Ground-state bootstrap of a loop of four Josephson junctions

Superconducting islands 1, 2 and 3 and the ground, 0, are joined by the junctions 1–0 (area 0.5), 1–2 (area 2), 2–3 (flux phase π/2) and 3–0. A junction of the default area, 1, has capacitance C and Josephson energy 1, in units of e²/2C. H = 4nᵀc⁻¹n + V, where c is the capacitance matrix in units of C, nⱼ = −i ∂/∂φⱼ counts Cooper pairs, with no cut-off, and
  V = −0.5 cos φ₁ − cos φ₃ − 2 cos(φ₁ − φ₂) + sin(φ₂ − φ₃).
Bound the ground energy E₀ on both sides.

Bounds, including derived ones, are rounded outwards (lower ones down, upper ones up). Gaps and growth factors come from the printed numbers.

Here c = [2.5, −2, 0; −2, 3, −1; 0, −1, 2], so the charging energy is (40n₁² + 64n₁n₂ + 32n₁n₃ + 40n₂² + 40n₂n₃ + 28n₃²)/9. For an angle θ, write i[H, θ] = 2κm with [θ, m] = i, and V′ = i[m, V]. The stationarity of m sin tθ is the recursion 2κt⟨m cos tθ m⟩ = ⟨V′ sin tθ⟩ − ½κt³⟨cos tθ⟩. For instance, at t = 1:
  θ = φ₁: κ = 40/9, m = n₁ + 0.8n₂ + 0.4n₃, V′ = 0.5 sin φ₁ + 0.4 sin φ₃ + 0.4 sin(φ₁ − φ₂) + 0.4 cos(φ₂ − φ₃)
    ⟨m cos θ m⟩ = (45 − 400⟨cos φ₁⟩ + 36⟨cos φ₂⟩ − 45⟨cos 2φ₁⟩ − 36⟨cos(φ₁ + φ₃)⟩ + 36⟨cos(φ₁ − φ₃)⟩ − 36⟨cos(2φ₁ − φ₂)⟩ + 36⟨sin(φ₁ + φ₂ − φ₃)⟩ + 36⟨sin(φ₁ − φ₂ + φ₃)⟩)/1600
  θ = φ₁ − φ₂: κ = 16/9, m = 0.5n₁ − 0.5n₂ − 0.25n₃, V′ = 0.25 sin φ₁ − 0.25 sin φ₃ + 2 sin(φ₁ − φ₂) − 0.25 cos(φ₂ − φ₃)
    ⟨m cos θ m⟩ = (72 + 9⟨cos φ₂⟩ − 9⟨sin(φ₁ − φ₃)⟩ − 64⟨cos(φ₁ − φ₂)⟩ − 9⟨cos(2φ₁ − φ₂)⟩ + 9⟨cos(φ₁ − φ₂ + φ₃)⟩ − 9⟨cos(φ₁ − φ₂ − φ₃)⟩ − 72⟨cos(2φ₁ − 2φ₂)⟩ − 9⟨sin(φ₁ − 2φ₂ + φ₃)⟩)/256

For a real periodic F, H is the local energy ε = (H exp F)/exp F plus a positive form in the operators ∂ⱼ − ∂ⱼF. Take
  F = 0.1 cos φ₁ + 0.25 cos φ₃ + 0.6 cos(φ₁ − φ₂) − 0.25 sin(φ₂ − φ₃)
  ∂₁F = −0.1 sin φ₁ − 0.6 sin(φ₁ − φ₂)
  ∂₂F = 0.6 sin(φ₁ − φ₂) − 0.25 cos(φ₂ − φ₃)
  ∂₃F = −0.25 sin φ₃ + 0.25 cos(φ₂ − φ₃)
  ε = (−966 − 100 cos φ₁ − 96 cos φ₂ + 100 sin φ₂ − 400 cos φ₃ + 40 cos 2φ₁ + 80 cos(φ₁ + φ₃) − 80 cos(φ₁ − φ₃) + 120 sin(φ₁ − φ₃) − 1680 cos(φ₁ − φ₂) + 400 sin(φ₂ − φ₃) + 175 cos 2φ₃ + 96 cos(2φ₁ − φ₂) − 80 sin(φ₁ + φ₂ − φ₃) − 120 cos(φ₁ − φ₂ + φ₃) − 80 sin(φ₁ − φ₂ + φ₃) + 120 cos(φ₁ − φ₂ − φ₃) − 100 sin(φ₂ − 2φ₃) + 576 cos(2φ₁ − 2φ₂) + 120 sin(φ₁ − 2φ₂ + φ₃) − 175 cos(2φ₂ − 2φ₃))/1800
A sum of squares proves ε ≥ −1.66, so E₀ ≥ −1.66.

At level L, an operator O combines products of up to L of V's exponentials, and of up to L − 1 with one nⱼ. Every state has ⟨O†O⟩ ≥ 0, and the ground state is stationary and has ⟨O†[H, O]⟩ ≥ 0 too. The least and greatest ⟨H⟩ that they allow bound E₀, by exactly checked semidefinite duals. The gap is from the lower bound to the best trial energy, relative to the energy gained from V, −E₀ ≈ 1.16.

L | operators | lower, from ⟨O†O⟩ alone | lower | upper | gap | seconds
1 | 12 | −1.552 | −1.328 | none | 0.15 | 0.07
2 | 62 | −1.183 | −1.1582 | 0.490 | 0.0023 | 36

Trial states give E₀ ≤ −0.202 (a product state) and E₀ ≤ −1.1555 (all |nⱼ| ≤ 9). The bootstrap's upper bound can't pass about −0.55, the ground energy with n shifted by (0.5, 0, 0), whose commutators are the same. With constraints left out at level 2:

restriction | lower | distance from the best trial energy grows by
only multiples of one term's angle | −1.1644 | ×3.3
no product of two exponentials | −1.197 | ×15
no new operator uses φ₁ − φ₂ | −1.248 | ×34

The constraints bound other means too. The last two columns are uncertified.

mean of | certified at level 2, with ⟨H⟩ ≤ the trial energy | an optimum of ⟨O†O⟩ ≥ 0 at level 1 | product state
cos φ₁ | [0.113, 0.132] | 0.21 | 0.14
cos(φ₁ − φ₂) | [0.633, 0.664] | 0.67 | 0.013
sin(φ₂ − φ₃) | [−0.323, −0.288] | −0.43 | −0.029
cos φ₃ | [0.288, 0.323] | 0.43 | 0.32

With a flux phase of 0 on junction 2–3 instead, level 2 and a trial state put E₀ in [−1.1991, −1.1956], lower by at least 0.0374. With a flux phase of π on junction 2–3 instead, level 2 and a trial state put E₀ in [−1.1154, −1.1133], higher by at least 0.0401. Second-order perturbation theory gives −1.475, which is provably too low. The harmonic approximation min V + ½Σω, with min V ≈ −4.232 and ω ≈ 2.59, 2.75, 2.80, gives −0.162, which is provably too high.